Exact dimer ground states of a spin-(1, 1, ½) chain with one dimer and a lone spin per cell

Each cell n ∈ ℤ has spins aₙ, bₙ and cₙ of lengths 1, 1 and ½ (ħ = 1), in that order. With Tₙ = aₙ + bₙ,

H = D + λV, D = Σₙ 0.5 Tₙ², V = Σₙ [aₙ·Tₙ₊₁ + bₙ·Tₙ₊₁ + cₙ·Tₙ₊₁ + bₙ₊₁·Tₙ].

Singlets on these dimers have energy 0. Bracket the range −λ₋ ≤ λ ≤ λ₊ in which no state is lower.

Bounds are rounded outwards (lower ones down, upper ones up), but values after ≈ are rounded to the nearest. Percentages come from the printed bounds.

If C is a spin, or a sum of spins, outside a dimer of total spin T, and has length at most ℓ, then −r T²/2 ≤ C·T ≤ ℓ T²/2, with r = 1 for ℓ = ½ and ℓ + 1 otherwise, the triplet being the worst case. H ≥ 0 as long as each dimer's term in D pays for its terms in λV.

For λ > 0, the terms of V, grouped by dimer, obey (aₙ₋₁ + bₙ₋₁ + cₙ₋₁ + bₙ₊₁)·Tₙ ≥ −(9/2) Tₙ²/2, so λ₊ ≥ 2/9. H is also the sum of the translates of

0.25 T₁² + 0.25 T₂² + λ[a₁·T₂ + b₁·T₂ + c₁·T₂ + b₂·T₁],

which on a₁…b₂ first turns negative at |λ| = 0.2694 for total spin ½, 0.3418 for 3/2 and 0.5132 for 5/2 (and no sooner for any other), so λ₊ ≥ 0.269.

Any state with ⟨λV⟩ < 0 wins once |λ| > ⟨D⟩/|⟨V⟩|. Trial states that gained little or nothing are left out. As a product state that repeats every two cells, couple a₂ + b₄ (spin 2) with b₃ to total spin 1, pointing down, so that, for example, ⟨a₂·b₃⟩ = −3/2, ⟨aᶻ₂⟩ = −3/4 and ⟨bᶻ₃⟩ = 1/2; point a₁, c₁ up and c₂ down. Per cell this has ⟨D⟩ = 81/32 and ⟨V⟩ = −99/16, so λ₊ ≤ 9/22 ≈ 0.4091. The best state of a finite run, with singlets and unpolarized lone spins elsewhere, gives λ₊ ≤ 0.3876 on c₁…b₄ (total spin ½). Matrix-product states of bond dimension χ give λ₊ ≤ 2.9672/8.0686 ≤ 0.3678 (χ = 4), 2.9361/8.1293 ≤ 0.3612 (χ = 8), 2.9186/8.1155 ≤ 0.3597 (χ = 16) and 2.9135/8.1138 ≤ 0.3591 (χ = 32). Sharing each term among its copies in a cluster, equally or optimally, gives these lower bounds on λ₊:

best cluster tried of each length | equal shares | optimized | short of 0.3591 by | time
a₁…b₂ | 0.269 | 0.269 | 25% | 0.03 s
a₁…c₂ | 0.269 | 0.269 | 25% | 0.04 s
b₁…b₃ | 0.242 | 0.273 | 24% | 0.09 s
a₁…b₃ | 0.281 | 0.319 | 11% | 0.5 s
c₁…b₄ | 0.289 | 0.3199 | 11% | 3 s

So 0.3199 ≤ λ₊ ≤ 0.3591. The lower bound comes from the row c₁…b₄, and the upper from the state with χ = 32, by separate certificates that are not printed.

For λ < 0, the terms of −V, grouped by dimer, obey −(aₙ₋₁ + bₙ₋₁ + cₙ₋₁ + bₙ₊₁)·Tₙ ≥ −(7/2) Tₙ²/2, so λ₋ ≥ 2/7. H is also the sum of the translates of

0.25 T₁² + 0.25 T₂² + λ[a₁·T₂ + b₁·T₂ + c₁·T₂ + b₂·T₁],

which on a₁…b₂ first turns negative at |λ| = 0.7205 for total spin 3/2, 0.4640 for 5/2, 0.5000 for 7/2 and 3/7 for 9/2 (and no sooner for any other), so λ₋ ≥ 3/7.

As a product state that repeats every cell, point a₁, b₁, c₁ up. Per cell this has ⟨D⟩ = 3 and ⟨V⟩ = 7, so λ₋ ≤ 3/7 ≈ 0.4286. So λ₋ = 3/7 exactly.